Weighted clusters for the SU(4) Heisenberg model on the pendant-spin martini lattice, J = (1, 1, 1, 1)

SU(4) spins, each with four colours, sit on the infinite martini lattice with one extra site hanging from every site. Its 2D cell has eight sites (A1 to A3, B, C1 to C3, D), and B(0,−1) is B shifted by (0,−1) cells. Each cell's ten bonds form four symmetry classes:
class 1, J₁ = 1: A1–A2, A1–A3, A2–A3 (making triangles)
class 2, J₂ = 1: A1–B(0,−1), A2–B(−1,0), A3–B (making three-arm stars)
class 3, J₃ = 1: A1–C1, A2–C2, A3–C3 (to the pendant sites, making dimers)
class 4, J₄ = 1: B–D (to the pendant sites, making dimers)
H = Σ J Pᵢⱼ counts each bond once. Pᵢⱼ swaps two sites' colours. Bound the ground-state energy per site, e.

Bounds are rounded outwards (lower ones down, upper ones up). Unless stated otherwise, gaps and percentages come from the printed numbers.

Let p₁, p₂, p₃, p₄ be the means of ⟨P⟩ over each class. Then e = 0.375 p₁ + 0.375 p₂ + 0.375 p₃ + 0.125 p₄. The contents of Young diagrams with at most four rows show p₃ ≥ −1 on a bond, p₄ ≥ −1 on a bond, 2p₁ + p₂ + p₃ ≥ −3 on a four-arm star (A1, A2, A3, C1, B(0,−1)) and 3p₂ + p₄ ≥ −3 on a four-arm star (B, A3, D, A1(0,1), A2(1,0)). Multiplying by 0.1875, 0.0625, 0.1875 and 0.0625 and summing gives e ≥ −1.0000.

Any state bounds e from above. These repeat a unit along the given cell vectors, perhaps with commuting or disjoint gates on top, so that interval arithmetic can evaluate them on the infinite lattice.
optimized unit | repeated by | e ≤
eight unentangled spins | (1,0) (0,1) | 10⁻⁶
one 8-site cluster | (1,0) (0,1) | −0.6804
one 8-site cluster joined by one 2-site gate | (1,0) (0,1) | −0.6804

For Anderson's cluster bound, spread one cell's total couplings, 3 for p₁, 3 for p₂, 3 for p₃ and 1 for p₄, over the matching terms in a cluster, to make an operator W. Averaged over its symmetry copies, ⟨W⟩ = 8e in the ground state, so e ≥ λ/8 for its lowest eigenvalue λ. The weights can be tuned, and other terms added with weights that cancel over equivalent places, since neither changes that average. These are three of 13 clusters tried with tuned weights, each the best trade-off of bound and simplicity in its size range, except II, picked as a weaker contrast:
I, A1 with its four neighbours and three further sites: A1, B(0,−1), C1, D(0,−1), A2, A3, C2, C3
II, C1 with its one neighbour and six further sites: C1, A1, B(0,−1), D(0,−1), A3(0,−1), A2(1,−1), A1(0,−1), A1(1,−1)
III, A1 with its four neighbours and five further sites: A1, B(0,−1), C1, D(0,−1), A2, A3, C2, C3, A3(0,−1), A2(1,−1)

The table has certified lower bounds on e, with the number of free weights in brackets. The gap is from a row's best bound to the best trial state's energy, relative to 0.9929, that state's depth below the infinite-temperature energy 0.3125.
cluster | sites | bonds by class | equal weights | tuned weights | added pair terms | added three-site terms | gap | seconds
I | 8 | 3+1+3+1 | −0.9731 | −0.8897 (2) | −0.8819 (5) | −0.8799 (11) | 20% | 0.6
II | 8 | 2+3+1+1 | −1.0223 | −1.0223 (1) | −1.0222 (3) | −1.0221 (6) | 34% | 0.5
III | 10 | 3+3+3+1 | −0.9370 | −0.8331 (3) | −0.7923 (8) | not run | 11% | 6
On III, tuned weights close 40% of the gap from −0.9370 and added pair terms 16%.

Number the sites of III from 1 to 10. Each row's terms share its weight evenly.
for | terms | equal weight | mean in a ground state of that W | tuned weight
p₁ | 1–5, 1–6 | 2 | −0.808 | 2.69
p₁ | 5–6 | 1 | −0.829 | 0.31
p₂ | 1–2 | 1 | −0.036 | 2.41
p₂ | 2–9, 2–10 | 2 | −0.971 | 0.59
p₃ | 1–3 | 1 | −0.681 | 1.4
p₃ | 5–7, 6–8 | 2 | −0.709 | 1.6
p₄ | 2–4 | 1 | −0.971 | 1
Equal weights let p₂ be −0.971 on 2–9 but −0.036 on the equivalent 1–2. Tuning gives these two terms the weights 0.30 and 2.4, and both means become −0.586 in a mixture of the tuned W's lowest states. For the Young diagrams [4,2,2,2], [3,3,2,2], [5,2,2,1], [4,3,2,1], [3,3,3,1], W's lowest levels are −6.6646, −6.6642, −6.5367, −6.5246, −6.5208, and no other sector goes below the least of them. With these rounded weights, interval Cholesky factorization proves W ≥ −6.6646, so e ≥ −0.8331.

That optimum still tells apart operators that the lattice makes equivalent. Added terms equalize the sets (a), (b) and (c) in turn, each the best of up to four tried, using four of the five further free weights.
set | added terms | mean just before its turn | weight
(a) | P on 1–4 | −0.001 | 0.254
(a) | P on 4–9, 4–10 | −0.885 | −0.254
(b) | P on 1–7, 1–8 | 0.191 | 0.669
(b) | P on 3–5, 3–6 | −0.227 | −0.697
(b) | P on 5–8, 6–7 | −0.060 | 0.028
(c) | P on 1–9, 1–10 | 0.425 | 0.155
(c) | P on 9–10 | −1.000 | −0.155
The seven earlier weights are now 2.912, 0.088, 1.677, 1.323, 2.43, 0.57, 1. With this rounding, W ≥ −6.3418, so e ≥ −0.7928, a gain of 0.0403. With unrounded weights, the three steps bring 47%, 29% and 24% of the gain. The table's −0.7923 comes from a separate certificate, with all eight free weights tuned to seven decimals.

The best lower bound is the table's entry for III with added pair terms, whose certificate isn't printed. So −0.7923 ≤ e ≤ −0.6804, which is 0.6804 to 0.7923 below the unentangled state's 0. Diagonalizing 8 sites with periods (1,0) (0,1) gives an uncertified −0.7997, which the lower bound rules out for the infinite lattice.
uncertified mean | optimum of cluster III | best trial state | difference × coefficient in e
p₁ | −0.5672 | −0.5154 | 0.0194
p₂ | −0.4924 | −0.1097 | 0.1435
p₃ | −0.7725 | −0.8600 | −0.0328
p₄ | −0.8417 | −0.9881 | −0.0183
The last column adds up to 0.1118, which differs from cluster III's gap of 0.1119 owing to rounding.

Retuning cluster I, without added terms, at other values of J₂ gives these bounds, beside its uncertified means:
J₂ | e ≥ | p₁ | p₂ | p₃ | p₄
0.25 | −0.6957 | −0.78 | −0.16 | −0.72 | −0.97
0.5 | −0.7352 | −0.52 | −0.65 | −0.82 | −0.90
0.75 | −0.8069 | −0.39 | −0.84 | −0.85 | −0.85
1.25 | −0.9769 | −0.31 | −0.94 | −0.86 | −0.78
1.5 | −1.0662 | −0.29 | −0.96 | −0.86 | −0.76
2 | −1.2480 | −0.27 | −0.98 | −0.86 | −0.73
Used as a trial state at another J₂, the original ground state has energy e + (0.375 p₂)(J₂ − 1), which can't be below that row's bound. Since e ≤ −0.6804, J₂ = 0.25 gives p₂ ≤ (−0.6957 + 0.6804)/(−0.28125) ≤ 0.055.